A particle in a heptomino

· · A · ·
· B C D E
F G · · ·

A to G are unit squares. Bound the lowest eigenvalue λ of the continuum −∇² in the lettered region, with ψ = 0 on its walls. Then bound the probabilities of some well-occupied squares.

Bounds, including those on probabilities, are rounded outwards (lower ones down, upper ones up). Gaps and the probabilities' ranges come from the printed bounds.

Enlarging the region lowers λ, so the enclosing 5×3 box gives λ ≥ π²(1/25 + 1/9) ≥ 1.491. Rounding it into a disc of the same area 7 also lowers it (Faber–Krahn), so λ ≥ 2.4048²π/7 ≥ 2.595. Along a wall-to-wall chord of length ℓ, the kinetic energy is at least π²/ℓ² per unit probability. Summed over the axis-parallel chords through a point, 1/ℓ² is 1/16 + 1/4 = 5/16 in B and C; 1/4 + 1/4 = 1/2 in G; 1/16 + 1 = 17/16 in D and E; 1/4 + 1 = 5/4 in A and F. So λ ≥ 5π²/16 ≥ 3.084.

The inscribed 4×1 rectangle BCDE gives λ ≤ 17π²/16 ≤ 10.49. A better trial state mixes the normalized ground states of four rectangles, each extended by zero: u₁ on BCDE (4×1, level 10.49), u₂ on AC (1×2, level 12.34), u₃ on BG (1×2, level 12.34) and u₄ on FG (2×1, level 12.34). Where they overlap, (∫uᵢuⱼ, ∫∇uᵢ·∇uⱼ) is (0.347, 1.08) for u₁u₂; (0.144, 0.445) for u₁u₃; (0.360, 1.78) for u₃u₄. These are rounded to the safe side, and ψ = 10u₁ + 6u₂ + 3u₃ + u₄ has ∫ψ² ≥ 198.44 and ∫|∇ψ|² ≤ 1783.62, so λ ≤ 8.989.

Hersch's method gives each shared edge its own number p, and adds p∫ψ² over that edge to the energy on one side and −p∫ψ² on the other, which changes nothing in total. Each square then separates into intervals with these Robin coefficients at their ends (∞ at walls), and λ is at least the lowest square's level. The table gives each interval's two coefficients and its ground state, with rounded constants and coordinates measured within the square, and adds up the exact levels, each rounded down.

square | x ends: ground state | y ends: ground state | level ≥
A | (∞, ∞): sin(πx) | (−2, ∞): sinh(1.92(1−y)) | 9.86 − 3.67 = 6.19
B | (∞, 0.1): sin(1.63x) | (0.6, ∞): sin(1.88(1−y)) | 2.66 + 3.53 = 6.19
C | (−0.1, 1.9): sin(0.990(1−x) + 0.48) | (∞, 2): sin(2.29y) | 0.97 + 5.23 = 6.20
D | (−1.9, 2): sinh(1.90(1−x) + 1.8) | (∞, ∞): sin(πy) | −3.61 + 9.86 = 6.25
E | (−2, ∞): sinh(1.92(1−x)) | (∞, ∞): sin(πy) | −3.67 + 9.86 = 6.19
F | (∞, −2): sinh(1.92x) | (∞, ∞): sin(πy) | −3.67 + 9.86 = 6.19
G | (2, ∞): sin(2.29(1−x)) | (∞, −0.6): sin(1.05y) | 5.23 + 1.10 = 6.33

Hence λ ≥ 6.19, set by A, B, E and F. Subdividing tightens this. Each row below uses the optimal p on its grid for the lower bound, and Rayleigh–Ritz with piecewise biquadratic functions for the upper one. Graded parts grow as 1:3:5:… from both ends.

parts per side | numbers p | functions | lower | upper | gap/upper | time
1 | 6 | 13 | 6.23 | 7.84 | 21% | 8 ms
2 equal | 40 | 81 | 6.82 | 7.72 | 12% | 10 ms
4 equal | 192 | 385 | 7.22 | 7.65 | 5.6% | 20 ms
8 equal | 832 | 1665 | 7.42 | 7.62 | 2.6% | 70 ms
8 graded | 832 | 1665 | 7.504 | 7.597 | 1.2% | 80 ms
16 graded | 3456 | 6913 | 7.566 | 7.594 | 0.37% | 0.4 s

The certificate's 6.19 closes 69% of the gap between the chords' 3.084 and the upper bound 7.594.

Add a potential ±v where the ground state has probability P. As a trial state it gives λ(±v) ≤ λ ± vP, so with λ ≤ 7.594, Hersch's lower bounds on λ(+v) and λ(−v) confine P.

place | v | λ(+v) ≥ | λ(−v) ≥ | proved range of P | best trial state
C | 1 | 7.983 | 7.018 | 38.9% to 57.6% | 48.9%
B | 1 | 7.765 | 7.267 | 17.1% to 32.7% | 24.6%
G | 1 | 7.627 | 7.420 | 3.3% to 17.4% | 9.6%
A | 2 | 7.695 | 7.327 | 5.0% to 13.4% | 8.9%